Ground state of a quantum tree with six Dirichlet ends

The wires are AB, BC, BD, DO of length 2; AO, CO, EO, EO of length 3; CE, DF, AO of length 6. On each, the Hamiltonian is −d²/dx². At an end marked O, ψ = 0. At the vertices A to F, ψ is continuous and its outgoing slopes add up to zero. Bound the lowest level λ₁.

Bounds are rounded outwards (lower ones down, upper ones up), and the tabulated energies are rounded up. Gaps come from the printed bounds.

The total length is 38, and cutting DF would isolate a part from O, so rearrangement onto an interval with one free end gives λ₁ ≥ π²/5776 ≥ 0.00170.

The torsion function w solves −w″ = 1. Its vertex values, named after the vertices, obey Σ(own − neighbour's)/ℓ = Σℓ/2, summed over a vertex's wires, of lengths ℓ:

2A − B = 11
−A + 3B − C − D = 6
−3B + 6C − E = 33
−3B + 7D − F = 30
−C + 5E = 36
−D + F = 18

So (A, B, C, D, E, F) = (2479, 3066, 2778, 2909, 1794, 6005)/172.

wire | ℓ | w, with x from the first end | maximum | ∫w | ∫w²
AB | 2 | 2479/172 + 931x/344 − x²/2 | 17.83 at B | 32.9 | 543.4
BC | 2 | 1533/86 + 7x/43 − x²/2 | 17.84 at x = 7/43 | 34.6 | 600.6
BD | 2 | 1533/86 + 187x/344 − x²/2 | 17.97 at x = 187/344 | 35.4 | 626.9
CE | 6 | 1389/86 + 88x/43 − x²/2 | 18.25 at x = 88/43 | 4203/43 | 1619.5
DF | 6 | 2909/172 + 6x − x²/2 | 34.91 at F | 173.5 | 5188.5
AO | 3 | 2479/172 − 1705x/516 − x²/2 | 14.41 at A | 23.9 | 242.2
AO | 6 | 2479/172 + 617x/1032 − x²/2 | 14.59 at x = 617/1032 | 61.2 | 739.7
CO | 3 | 1389/86 − 167x/43 − x²/2 | 16.15 at C | 26.5 | 299.2
DO | 2 | 2909/172 − 2565x/344 − x²/2 | 16.91 at D | 17.6 | 202.2
EO | 3 | 897/86 − 85x/43 − x²/2 | 10.43 at E | 17.9 | 134.3
EO | 3 | 897/86 − 85x/43 − x²/2 | 10.43 at E | 17.9 | 134.3

For a positive function, the least value of −w″/w is a lower bound (Barta), so λ₁ ≥ 1/max w ≥ 0.02864. As a trial state, w gives λ₁ ≤ ∫w/∫w² ≈ 539.1/10331, at most 0.05219.

Grounding one more vertex (ψ = 0 there) gives a lowest level of at most λ₂. The new torsion function peaks at 31.28 for A, 26 for B, 247/8 for C, 18 for D, 103/3 for E and 17.06 for F. With F grounded it has A = 8082/631, B = 9223/631, C = 9144/631, D = 6657/631, E = 6372/631 and peaks on CE, so Barta gives λ₂ ≥ 0.0586.

With more digits, the energy of w is 539.129/10330.8 ≈ 0.05219, and its variance is 38/10330.8 − 0.05219² ≈ 0.000955. Temple's bound is 0.05219 − 0.000955/(0.0586 − 0.05219), which leaves nothing. Each further step solves −v″ = w and replaces w by v. The table gives its energy and variance, and Temple's bound both with λ₂ ≥ 0.0586 and with λ₂ ≥ 0.0889, which an exact count of levels proves.

step | upper | variance | lower, with 0.0586 | with 0.0889 | smaller gap/upper | time so far
1 | 0.05219 | 0.000955 | no bound | 0.02617 | 50% | <1 ms
2 | 0.044735 | 0.00010988 | 0.03681 | 0.04224 | 5.6% | 2 ms
3 | 0.042911 | 2.57×10⁻⁵ | 0.04127 | 0.04235 | 1.3% | 4 ms
4 | 0.042484 | 5.9×10⁻⁶ | 0.04211 | 0.04235 | 0.32% | 6 ms

With the bound on λ₂ at 2.09 times the last energy, this converges slowly. On a wire of length ℓ, a solution of energy k² is fixed by its end values, which allows an exact count. The number of levels below k² is Σ⌊kℓ/π⌋ plus the number of negative Gaussian pivots of the vertex matrix with diagonal Σ cot kℓ and off-diagonals −1/sin kℓ.

Here every kℓ is below π, so only the pivots count.

k | pivots, A to F | count
0.2058 | 4.05, 5.33, 2.88, 3.28, 2.72, 8.5×10⁻⁵ | 0
0.2059 | 4.05, 5.33, 2.87, 3.28, 2.72, −0.00078 | 1

The count alone gives 0.042353 ≤ λ₁ ≤ 0.042395.